Free energy of the Ising model with couplings of both signs on the trilayer square lattice with two types of bond

The infinite trilayer square lattice has sites A, B and C in each cell (x,y). With a bare letter meaning cell 0, the bonds of type 1 are the translates of A–A(1,0), A–A(0,1), A–B, B–C, C–C(1,0) and C–C(0,1); those of type 2 are the translates of B–B(1,0) and B–B(0,1). Each site has a spin + or −, and δᵢⱼ is 1 for equal spins and 0 otherwise. The Boltzmann weight has a factor (1/2)^δᵢⱼ for each bond of type 1 and (5/3)^δᵢⱼ for each bond of type 2. Up to a shift of the energy's zero, that is H = −ΣJσᵢσⱼ with βJ₁ = −0.347 and βJ₂ = 0.255. Z sums these weights on a box of N sites with free boundaries. Bound p = lim (ln Z)/N, which is −βf per site.

Bounds are rounded outwards (lower ones down, upper ones up). Gaps and percentages come from the printed numbers.

Label sublattices by x + y mod 2, and give the states +, − independent probabilities (1/13, 12/13) on A₀ and C₀; (12/13, 1/13) on A₁ and C₁; (7/11, 4/11) on B₀; (4/11, 7/11) on B₁. By Gibbs–Bogoliubov, p is at least any state's entropy plus its mean log weight, here 0.39929 + 0.44576 ln(1/2) + 0.30854 ln(5/3), so p ≥ 0.2479.

Order the sites by y, then x, then letter, and write the weight as a product of one factor W per site, which depends on that site and on a few earlier ones, its shield. Summing over the last site turns its W into a number R(shield), and so on backwards, so each site multiplies Z by between min R and max R. Moving a positive factor from some sites in one W to their translates in another leaves p unchanged, and can make R more even. Each site is numbered 0, and its shield 1, 2, … is the first k of its list, but always includes those before the semicolon, with which it interacts.
A: A(−1,0), A(0,−1); A(1,−1), B(−1,0), B(0,−1), B(1,−1), C(−1,0), A(2,−1), C(0,−1), C(1,−1), B(2,−1), A(3,−1)
B: A, B(−1,0), B(0,−1); C(−1,0), C(0,−1), B(1,−1), C(1,−1), A(1,−1), B(2,−1), C(2,−1), A(−1,0), A(2,−1)
C: B, C(−1,0), C(0,−1); C(1,−1), C(2,−1), B(1,−1), A, B(−1,0), B(2,−1), A(1,−1), C(3,−1), C(−2,0)
Shield states are listed up to reversing all spins.

With nothing moved, only the sites that interact with site 0 matter.
A: W = (1/2)^(δ₀₁ + δ₀₂), so R(++) = 1/4 + 1 = 5/4, R(+−) = 2×1/2 = 1.
B: W = (1/2)^δ₀₁ · (5/3)^(δ₀₂ + δ₀₃), so R(+++) = 25/18 + 1 = 43/18, R(++−) = R(+−+) = 5/6 + 5/3 = 5/2, R(+−−) = 1/2 + 25/9 = 59/18.
C: W = (1/2)^(δ₀₁ + δ₀₂ + δ₀₃), so R(+++) = 1/8 + 1 = 9/8, R(++−) = R(+−+) = R(+−−) = 1/4 + 1/2 = 3/4.
Hence 1 × 43/18 × 3/4 ≤ e^(3p) ≤ 5/4 × 59/18 × 9/8, and 0.194 ≤ p ≤ 0.510.

At k = 3, move factors from 1,2 of A to 0,3 of A.
A: W = (1/2)^(δ₀₁ + δ₀₂) · (5/4)^(δ₀₃ − δ₁₂), so R(+++) = 1/4 + 4/5 = 21/20, R(++−) = 1/5 + 1 = 6/5, R(+−+) = R(+−−) = 5/8 + 1/2 = 9/8.
B: W = (1/2)^δ₀₁ · (5/3)^(δ₀₂ + δ₀₃), so R(+++) = 25/18 + 1 = 43/18, R(++−) = R(+−+) = 5/6 + 5/3 = 5/2, R(+−−) = 1/2 + 25/9 = 59/18.
C: W = (1/2)^(δ₀₁ + δ₀₂ + δ₀₃), so R(+++) = 1/8 + 1 = 9/8, R(++−) = R(+−+) = R(+−−) = 1/4 + 1/2 = 3/4.
Hence 21/20 × 43/18 × 3/4 ≤ e^(3p) ≤ 6/5 × 59/18 × 9/8, and 0.210 ≤ p ≤ 0.496.

At k = 5, move factors from 1,2 of A to 0,3 of A; 1,4 of A to 1,0 of B; 1,2 of B to 0,4 of A; 1,3 of B to 0,5 of A; 1,2 of C to 0,4 of B; 1,3 of C to 0,5 of B and 2,3 of C to 0,4 of C.
A: W = (1/2)^(δ₀₁ + δ₀₂) · (13/11)^(δ₀₃ − δ₀₄ − δ₀₅ − δ₁₂) · (8/9)^δ₁₄, so R(+++++) = R(++−+−) = 0.9112, R(++++−) = 0.8245, R(+++−+) = R(++−−−) = 0.9275, R(+++−−) = 0.8558, R(++−++) = 1.024, R(++−−+) = 0.179 + 0.846 = 1.025, R(+−+++) = R(+−++−) = R(+−−+−) = 0.3761 + 0.4444 = 0.8205, R(+−+−+) = R(+−−−+) = R(+−−−−) = 0.9231, R(+−+−−) = 0.9489, R(+−−++) = 0.8435.
B: W = (1/2)^δ₀₁ · (5/3)^(δ₀₂ + δ₀₃) · (9/8)^δ₀₁ · (13/11)^(δ₁₂ + δ₁₃) · (6/5)^(δ₀₄ + δ₀₅), so R(+++++) = 4.539, R(++++−) = R(+++−+) = 4.295, R(+++−−) = 4.194, R(++−++) = R(+−+++) = 1.595 + 1.970 = 3.565, R(++−−−) = R(+−+−−) = 3.944, R(+−−++) = 3.588, R(+−−+−) = R(+−−−+) = 4.008, R(+−−−−) = 0.563 + 4.000 = 4.563, and otherwise R = 3.693.
C: W = (1/2)^(δ₀₁ + δ₀₂ + δ₀₃) · (5/6)^(−δ₀₄ + δ₁₂ + δ₁₃ + δ₂₃), so R(+++++) = R(++++−) = 0.0868 + 0.5787 = 0.6655, R(+++−+) = R(+++−−) = 0.07234 + 0.69444 ≈ 0.7668, R(++−−+) = R(++−−−) = R(+−+−+) = R(+−+−−) = R(+−−++) = R(+−−+−) = 0.2083 + 0.5000 = 0.7083, and otherwise R = 0.6667.
Hence, rounding outwards, 0.8205 × 3.565 × 0.6655 ≤ e^(3p) ≤ 1.026 × 4.563 × 0.7668, and 0.222 ≤ p ≤ 0.427.

Next, arbitrary moved factors are optimized for each side separately, the lower one by a local search. The upper bound is then the Markov entropy decomposition, which replaces the entropy per site by that of a site given its shield. Gaps are relative to Δ = p − 0.1703, the gain over uniformly random states, which is 0.141 at the midpoint of the best bounds.
k | shield states | p ≥ | p ≤ | gap/Δ | time
2 | 10 | 0.194 | 0.510 | 224% | 0.08 s
3 | 12 | 0.224 | 0.492 | 190% | 0.09 s
4 | 24 | 0.229 | 0.389 | 113% | 0.1 s
5 | 48 | 0.262 | 0.351 | 63% | 0.2 s
6 | 96 | 0.274 | 0.340 | 47% | 0.2 s
8 | 384 | 0.286 | 0.331 | 32% | 0.2 s
10 | 1,536 | 0.297 | 0.323 | 18% | 2 s
12 | 6,144 | 0.301 | 0.321 | 14% | 22 s

Adding B(0,−1) for A, C(0,−1) for B and C(2,−1) for C at k = 5 divides the gap by 1.8, while adding A(1,−1) for A at k = 3 removes 15% of it. The table's lower bounds first beat the product state's at k = 5. The Bethe approximation, 0.3096, is not excluded by the bounds. At k = 8, the upper bound is 0.510 with nothing moved, no better with one-site factors, 0.332 with pairs, no better with triples and 0.331 with four-site factors, as with all factors.

The local distribution that attains the k = 12 upper bound has, uncertified, ⟨δᵢⱼ⟩ = 0.296 on type 1 and ⟨δᵢⱼ⟩ = 0.616 on type 2, against 0.223 and 0.463 in the product state. With the weight (5/3)^(δᵢⱼ) changed to w^(δᵢⱼ), w = 10/9 gives p ≤ 0.176 and w = 5/2 gives p ≤ 0.516. As p is convex in ln w, with slope (2/3)⟨δᵢⱼ⟩ on type 2, chords to p ≥ 0.301 prove 0.46 ≤ ⟨δᵢⱼ⟩ ≤ 0.80, averaged over bonds of type 2.